Lowest level of a quantum-well structure with 450 meV barriers

In this cross-section the outer rectangles reach to infinity. The inner columns are 3, 6 and 6 nm wide, and the inner rows, from the top, 5, 5 and 3 nm high.

  1   [2]   3    4    5
  6   [7]   8   [9]  10
[11] [12] [13] [14]  15
 16  [17]  18  [19]  20
 21   22   23   24   25

Brackets mark the well material, with V = 0 and effective mass m = 0.025. Elsewhere V = 450 meV and m = 0.067. Bound the lowest level E of −∇·c∇ + V in the plane, where c = (38.1/m) meV·nm², and its binding energy below the continuum of the quantum wells. Then bound the probabilities of some well-occupied rectangles.

Bounds, including those on the binding energy and probabilities, are rounded outwards (lower ones down, upper ones up). Gaps, binding energies and the probabilities' ranges come from the printed bounds.

In meV and nm, c = 1524 in the well and 568.7 outside. Motion along any one column or row costs at least that line's one-dimensional lowest level ε.

line | well widths | ε ≥
column 1, 6, 11, 16, 21 | 5 nm | 136.2
column 2, 7, 12, 17, 22 | unbounded | 0
column 3, 8, 13, 18, 23 | 5 nm | 136.2
column 4, 9, 14, 19, 24 | 13 nm | 42.4
column 5, 10, 15, 20, 25 | no well | 450
row 1, 2, 3, 4, 5 | 3 nm | 216.4
row 6, 7, 8, 9, 10 | 3 nm and 6 nm | 112.2
row 11, 12, 13, 14, 15 | unbounded | 0
row 16, 17, 18, 19, 20 | 3 nm and 6 nm | 112.2
row 21, 22, 23, 24, 25 | no well | 450

The outermost lines put the continuum's edge between 136.249 and 136.250. With ε as the potential along the other axis, and the smaller c throughout, the adiabatic bound is E ≥ 88.3 by columns and 58.8 by rows. Hard walls around a 6×13 nm rectangle give E ≤ 1524×205π²/6084 ≤ 506.9, too high to show binding.

Hersch's method gives each shared border its own number p, and adds p∫ψ² over that border to the energy on one side and −p∫ψ² on the other, which changes nothing in total. Each rectangle then separates into intervals with these Robin coefficients at their ends (c∂ψ/∂n + pψ = 0), and E is at least the lowest rectangle's level. The table gives each interval's two coefficients and its ground state, with rounded constants and coordinates measured within the rectangle, and adds up the exact levels, each rounded down.

rectangle | x ends: ground state | y ends: ground state | level ≥
1 | (open, −430): exp(0.756x) | (−40, open): exp(−0.0703y) | 450 − 325.2 − 2.9 = 121.9
2 | (430, 420): cos(0.403x − 0.61) | (−450, open): exp(−0.295y) | 247.8 − 132.9 = 114.9
3 | (−420, −410): cosh(0.749(6−x) − 2.0) | (−100, open): exp(−0.176y) | 450 − 318.7 − 17.6 = 113.7
4 | (410, 320): sin(0.354x + 0.46) | (−480, open): exp(−0.844y) | 450 + 71.2 − 405.2 = 116.0
5 | (−320, open): exp(−0.563x) | (−290, open): exp(−0.510y) | 450 − 180.1 − 147.9 = 122.0
6 | (open, −210): exp(0.369x) | (−380, 40): cosh(0.670(5−y) + 0.11) | 450 − 77.6 − 255.0 = 117.4
7 | (210, 240): cos(0.302x − 0.43) | (−240, 450): sinh(0.124(5−y) + 0.45) | 139.4 − 23.6 = 115.8
8 | (−240, −270): cosh(0.502x − 1.2) | (−330, 100): cosh(0.582(5−y) + 0.31) | 450 − 143.4 − 192.8 = 113.8
9 | (270, 450): cos(0.248x − 0.62) | (−130, 480): sin(0.117(5−y) + 0.36) | 94.0 + 20.8 = 114.8
10 | (−450, open): exp(−0.791x) | (−10, 290): sin(0.217(5−y) + 0.40) | 450 − 356.2 + 26.8 = 120.6
11 | (open, −140): exp(0.0919x) | (400, 380): cos(0.289y − 0.74) | −12.9 + 127.7 = 114.8
12 | (140, −40): cos(0.135x − 0.60) | (250, 240): cos(0.238y − 0.60) | 27.8 + 86.1 = 113.9
13 | (40, −50): cosh(0.0445x + 0.68) | (370, 330): cos(0.277y − 0.72) | −3.1 + 116.7 = 113.6
14 | (50, 440): sin(0.192(6−x) + 0.59) | (190, 130): cos(0.196y − 0.57) | 56.2 + 58.3 = 114.5
15 | (−440, open): exp(−0.774x) | (40, 10): cos(0.128y − 0.50) | 450 − 340.5 + 9.3 = 118.8
16 | (open, −170): exp(0.299x) | (290, −400): cosh(0.707y + 0.91) | 450 − 50.9 − 284.0 = 115.1
17 | (170, 180): cos(0.269x − 0.39) | (530, −250): sin(0.0595y + 0.17) | 110.2 + 5.3 = 115.5
18 | (−180, −200): cosh(0.402x − 1.1) | (290, −370): cosh(0.654y + 1.0) | 450 − 92.1 − 243.2 = 114.7
19 | (200, 460): cos(0.236x − 0.51) | (470, −190): sin(0.139y + 0.42) | 84.7 + 29.2 = 113.9
20 | (−460, open): exp(−0.809x) | (300, −40): sin(0.279y + 0.49) | 450 − 372.2 + 44.2 = 122.0
21 | (open, −320): exp(0.563x) | (open, −290): exp(0.510y) | 450 − 180.1 − 147.9 = 122.0
22 | (320, 300): cos(0.532x − 0.81) | (open, −530): exp(0.932y) | 450 + 160.7 − 494.0 = 116.7
23 | (−300, −300): cosh(0.564x − 1.7) | (open, −290): exp(0.510y) | 450 − 181.2 − 147.9 = 120.9
24 | (300, 310): sin(0.337(6−x) + 0.55) | (open, −470): exp(0.827y) | 450 + 64.4 − 388.5 = 125.9
25 | (−310, open): exp(−0.545x) | (open, −300): exp(0.528y) | 450 − 169.0 − 158.3 = 122.7

Hence E ≥ 113.6, set by rectangle 13. Subdividing tightens this. Each row below uses the optimal p on its grid for the lower bound, and Rayleigh–Ritz with piecewise biquadratic functions for the upper one. Those end in exponential tails.

parts per inner side | per open side | numbers p | lower | upper | gap/binding | time
1 | 1 | 40 | 114.6 | 124.2 | 55% | 5 ms
2 | 2 | 180 | 117.1 | 119.5 | 14% | 20 ms
4 | 4 | 760 | 118.34 | 118.94 | 3.5% | 60 ms
8 | 8 | 3120 | 118.71 | 118.88 | 0.98% | 0.3 s
16 | 17 | 13284 | 118.822 | 118.865 | 0.25% | 3.1 s

It binds by 17.384 to 17.428 meV (the table divides by the first), where the adiabatic bound allows 48.0 and the certificate 22.7.

Add a potential ±v where the ground state has probability P. As a trial state it gives E(±v) ≤ E ± vP, so with E ≤ 118.865, Hersch's lower bounds on E(+v) and E(−v) confine P.

place | v | E(+v) ≥ | E(−v) ≥ | proved range of P | best trial state
14 | 5 | 119.900 | 117.464 | 20.7% to 28.1% | 24.4%
13 | 5 | 119.827 | 117.572 | 19.2% to 25.9% | 22.5%
9 | 5 | 119.298 | 118.098 | 8.6% to 15.4% | 12.0%
11 | 5 | 119.190 | 118.147 | 6.5% to 14.4% | 10.4%
the barrier | 5 | 119.298 | 118.129 | 8.6% to 14.8% | 11.7%